A two-dimensional donor in a disc with a magnetic field and a Robin wall: local-energy bounds

In effective atomic units, H = ½(−i∇ + A)² − 1/r acts in the 2D continuum region r < 1, with ∂ψ/∂r = 0.25ψ at r = 1. The vector potential A_φ = 4r describes a uniform field B = 8. States go as e^(imφ). Bound E, the second level with m = 1, from both sides. Levels are counted within that sector.

Bounds are rounded outwards (lower ones down, upper ones up). Gaps come from the printed numbers.

Here ½(m/r + A_φ)² = 0.5/r² + 4 + 8r².

Put r = x and write the radial function as r f(x). On 0 < x < 1,
  Hf = [−x f″ − 3f′ − (2 − 8x − 16x³)f]/(2x).
The boundary condition is f′(1) = −(3/4)f(1). Any such f with one simple node and a bounded local energy e = Hf/f is the second eigenfunction of H − e, with eigenvalue 0, so E lies between the extremes of e. The node is put at x = 2/3. For e to stay finite, f needs f′(0) = −(2/3)f(0) (the cusp) and f″(2/3) = −(9/2)f′(2/3).

The simplest choice is f = 612 − 408x − 2757x² + 3986x³ − 1497x⁴ = (2 − 3x)(306 + 255x − 996x² + 499x³). Then e = (6942 − 3972x − 2035x² + 4036x³ − 7968x⁴ + 3992x⁵)/(306 + 255x − 996x² + 499x³), which is least at x = 1 and greatest at x = 0, so 995/64 ≤ E ≤ 1157/51.

Degree 6 allows:
  f = (2 − 3x)(18 + 15x − 44x² − 19x³ + 55x⁴ − 21x⁵) = 36 − 24x − 133x² + 94x³ + 167x⁴ − 207x⁵ + 63x⁶,
  f′ = −24 − 266x + 282x² + 668x³ − 1035x⁴ + 378x⁵,
  f″ = −266 + 564x + 2004x² − 4140x³ + 1890x⁴,
  2x·Hf = 1400x − 1336x² − 4684x³ + 7279x⁴ − 3402x⁵ − 278x⁶ + 3176x⁷ − 3312x⁸ + 1008x⁹,
  e = (700 + 382x − 1769x² + 986x³ − 222x⁴ − 472x⁵ + 880x⁶ − 336x⁷)/(36 + 30x − 88x² − 38x³ + 110x⁴ − 42x⁵).
Expand both polynomials in x^j(1 − x)^(7 − j):
j | numerator | denominator | ratio
0 | 700 | 36 | 19.44
1 | 5282 | 282 | 18.73
2 | 15223 | 848 | 17.95
3 | 22371 | 1232 | 18.16
4 | 18172 | 938 | 19.37
5 | 7518 | 386 | 19.48
6 | 1561 | 86 | 18.15
7 | 149 | 8 | 18.63
The denominators are positive, so f has no other zero and e is a weighted mean of the ratios. Rows 2 and 5 prove 17.95 ≤ E ≤ 19.48. Subdivision sharpens that to 18.43 ≤ E ≤ 19.45, with e least near x = 0.34.

Degree 10 does better:
  f = (2 − 3x)(552 + 460x − 1224x² − 832x³ + 1208x⁴ + 1022x⁵ − 1286x⁶ − 161x⁷ + 545x⁸ − 160x⁹) = 1104 − 736x − 3828x² + 2008x³ + 4912x⁴ − 1580x⁵ − 5638x⁶ + 3536x⁷ + 1573x⁸ − 1955x⁹ + 480x¹⁰,
  f′ = −736 − 7656x + 6024x² + 19648x³ − 7900x⁴ − 33828x⁵ + 24752x⁶ + 12584x⁷ − 17595x⁸ + 4800x⁹,
  f″ = −7656 + 12048x + 58944x² − 31600x³ − 169140x⁴ + 148512x⁵ + 88088x⁶ − 140760x⁷ + 43200x⁸,
  2x·Hf = 40928x − 28352x² − 134864x³ + 49764x⁴ + 251832x⁵ − 192004x⁶ − 99424x⁷ + 193407x⁸ − 131314x⁹ + 39976x¹⁰ + 29008x¹¹ − 31280x¹² + 7680x¹³,
  e = (20464 + 16520x − 42652x² − 39096x³ + 67272x⁴ + 4906x⁵ − 42353x⁶ + 33174x⁷ − 15896x⁸ − 3856x⁹ + 8720x¹⁰ − 2560x¹¹)/(1104 + 920x − 2448x² − 1664x³ + 2416x⁴ + 2044x⁵ − 2572x⁶ − 322x⁷ + 1090x⁸ − 320x⁹).
Expand both polynomials in x^j(1 − x)^(11 − j):
j | numerator | denominator | ratio
0 | 20464 | 1104 | 18.536
1 | 241624 | 13064 | 18.495
2 | 1248068 | 67472 | 18.498
3 | 3696996 | 199864 | 18.498
4 | 6954552 | 375696 | 18.511
5 | 8721922 | 469980 | 18.558
6 | 7453675 | 400684 | 18.602
7 | 4360967 | 234630 | 18.587
8 | 1732726 | 93266 | 18.578
9 | 449032 | 24094 | 18.637
10 | 68259 | 3658 | 18.660
11 | 4643 | 248 | 18.722
Rows 1 and 11 prove 18.495 ≤ E ≤ 18.722.

The next level in the sector is Δ ≈ 21.5 higher. Polynomials that share a numerical solution's node, near x = 0.6654, are fitted to flatten e about its energy. Checked exactly, they give:
degree | lower | upper | gap/Δ | seconds
6 | 18.44 | 18.88 | 0.020 | 0.01
8 | 18.562 | 18.602 | 0.0019 | 0.02
10 | 18.5805 | 18.5824 | 8.8e-5 | 0.03
12 | 18.581373 | 18.581432 | 2.7e-6 | 0.04
15 | 18.581402776 | 18.581402825 | 2.3e-9 | 0.06

At E ≈ 18.58 the eigenfunction's series begins 1 − 0.667x − 3.48x² + 1.76x³ + 4.75x⁴ − 2.04x⁵, and f/1104 begins 1 − 0.667x − 3.47x² + 1.82x³ + 4.45x⁴ − 1.43x⁵. The printed f of degree 10 has ⟨r⟩ ≈ 0.5736, against 0.5748 for the eigenfunction (both uncertified). Its bounds are 0.011 Δ apart, while its mean energy is only 6.8e-6 Δ below E (from unrounded values). With the node held at 2/3, the fit of degree 15 gives only 18.50 ≤ E ≤ 18.69, a gap of 0.0088 Δ.

Local-energy bounds on the same level with ∂ψ/∂r = −σψ at r = 1:
σ | lower | upper
0 | 18.901 | 18.902
1 | 20.107 | 20.108
10 | 25.311 | 25.312
∞ (ψ = 0) | 28.656 | 28.657